Power iteration with two-sided bounds for the five-state quantum Potts model on an open chain of three sites

The bonds ⟨ij⟩ are 1–2, 2–3. Each site has one of five colours. A bond with equal colours has energy J, and each change of one site's colour has amplitude −h. Enclose the lowest eigenvalue E₀ for
  (a) J = 4; h = 3
  (b) J = −3; h = 1
  (c) J = −6; h = 1
  (d) J = −4; h = 1

Bounds are rounded outwards (lower ones down, upper ones up). Percentages come from the rounded numbers as printed.

(a) No off-diagonal element is positive, so by Perron–Frobenius some ground state is nonnegative and has every symmetry. Up to the site permutation (1 3), and renaming the colours, the amplitudes (with their weights) are ψ₁ on AAA (5), ψ₂ on AAB (40), ψ₃ on ABA (20), ψ₄ on ABC (60). The weight w counts the configurations that share an amplitude. H is symmetric for the squared norm Σ wψ², and ⟨H⟩ = Σ wψ(Hψ)/Σ wψ². On the amplitudes, H acts as
  (Hψ)₁ = 8ψ₁ − 24ψ₂ − 12ψ₃
  (Hψ)₂ = −3ψ₁ − 8ψ₂ − 3ψ₃ − 18ψ₄
  (Hψ)₃ = −3ψ₁ − 6ψ₂ − 9ψ₃ − 18ψ₄
  (Hψ)₄ = −12ψ₂ − 6ψ₃ − 18ψ₄

For any positive ψ, E₀ lies between the least and the greatest ratio Hψ/ψ (Collatz–Wielandt), taken entry by entry. A well-chosen constant minus H amplifies the ground state. Apply 4 − H repeatedly, removing common factors. Each row gives valid bounds, rounded outwards, with the first entry that sets each, and the best are kept:
ψ | Hψ | least ratio | greatest ratio
(1, 1, 1, 1) | (−28, −32, −36, −36) | −36.0000 (ψ₃) | −28.0000 (ψ₁)
(8, 9, 10, 10) | (−272, −306, −348, −348) | −34.8000 (ψ₃) | −34.0000 (ψ₁)
(152, 171, 194, 194) | (−5216, −5898, −6720, −6708) | −34.6392 (ψ₃) | −34.3157 (ψ₁)
The last ψ has ⟨H⟩ = (−3964160 − 40342320 − 26073600 − 78081120)/(115520 + 1169640 + 752720 + 2258160) ≤ −34.5576.

Hence −34.6392 ≤ E₀ ≤ −34.5576, a gap of 0.24% of the trial energy's depth below the best unsymmetrized configuration (at 0). Numerically (uncertified) E₀ ≈ −34.5578, so the lower bound has over 99% of the slack.

(b) Now
  (Hψ)₁ = −6ψ₁ − 8ψ₂ − 4ψ₃
  (Hψ)₂ = −ψ₁ − 7ψ₂ − ψ₃ − 6ψ₄
  (Hψ)₃ = −ψ₁ − 2ψ₂ − 3ψ₃ − 6ψ₄
  (Hψ)₄ = −4ψ₂ − 2ψ₃ − 6ψ₄

Apply −4 − H repeatedly:
ψ | Hψ | least ratio | greatest ratio
(1, 1, 1, 1) | (−18, −15, −12, −12) | −18.0000 (ψ₁) | −12.0000 (ψ₃)
(14, 11, 8, 8) | (−204, −147, −108, −108) | −14.5715 (ψ₁) | −13.3636 (ψ₂)
(148, 103, 76, 76) | (−2016, −1401, −1038, −1020) | −13.6579 (ψ₃) | −13.4210 (ψ₄)
The last ψ has ⟨H⟩ = (−1491840 − 5772120 − 1577760 − 4651200)/(109520 + 424360 + 115520 + 346560) ≤ −13.5476.

Hence −13.6579 ≤ E₀ ≤ −13.5476, a gap of 1.5% of the trial energy's depth below the best unsymmetrized configuration (at −6). Numerically E₀ ≈ −13.5485, so the lower bound has over 99% of the slack.

(c) Now
  (Hψ)₁ = −12ψ₁ − 8ψ₂ − 4ψ₃
  (Hψ)₂ = −ψ₁ − 10ψ₂ − ψ₃ − 6ψ₄
  (Hψ)₃ = −ψ₁ − 2ψ₂ − 3ψ₃ − 6ψ₄
  (Hψ)₄ = −4ψ₂ − 2ψ₃ − 6ψ₄

Apply −7 − H repeatedly:
ψ | Hψ | least ratio | greatest ratio
(1, 1, 1, 1) | (−24, −18, −12, −12) | −24.0000 (ψ₁) | −12.0000 (ψ₃)
(17, 11, 5, 5) | (−312, −162, −84, −84) | −18.3530 (ψ₁) | −14.7272 (ψ₂)
(193, 85, 49, 49) | (−3192, −1386, −804, −732) | −16.5389 (ψ₁) | −14.9387 (ψ₄)
The last ψ has ⟨H⟩ = (−3080280 − 4712400 − 787920 − 2152080)/(186245 + 289000 + 48020 + 144060) ≤ −16.0831.

Hence −16.5389 ≤ E₀ ≤ −16.0831, a gap of 11% of the trial energy's depth below the best unsymmetrized configuration (at −12). Numerically E₀ ≈ −16.1247, so the lower bound has 91% of the slack.

(d) Now
  (Hψ)₁ = −8ψ₁ − 8ψ₂ − 4ψ₃
  (Hψ)₂ = −ψ₁ − 8ψ₂ − ψ₃ − 6ψ₄
  (Hψ)₃ = −ψ₁ − 2ψ₂ − 3ψ₃ − 6ψ₄
  (Hψ)₄ = −4ψ₂ − 2ψ₃ − 6ψ₄

Apply −5 − H repeatedly:
ψ | Hψ | least ratio | greatest ratio
(1, 1, 1, 1) | (−20, −16, −12, −12) | −20.0000 (ψ₁) | −12.0000 (ψ₃)
(15, 11, 7, 7) | (−236, −152, −100, −100) | −15.7334 (ψ₁) | −13.8181 (ψ₂)
(161, 97, 65, 65) | (−2324, −1392, −940, −908) | −14.4616 (ψ₃) | −13.9692 (ψ₄)
The last ψ has ⟨H⟩ = (−1870820 − 5400960 − 1222000 − 3541200)/(129605 + 376360 + 84500 + 253500) ≤ −14.2600.

Hence −14.4616 ≤ E₀ ≤ −14.2600, a gap of 3.2% of the trial energy's depth below the best unsymmetrized configuration (at −8). Numerically E₀ ≈ −14.2639, so the lower bound has 98% of the slack.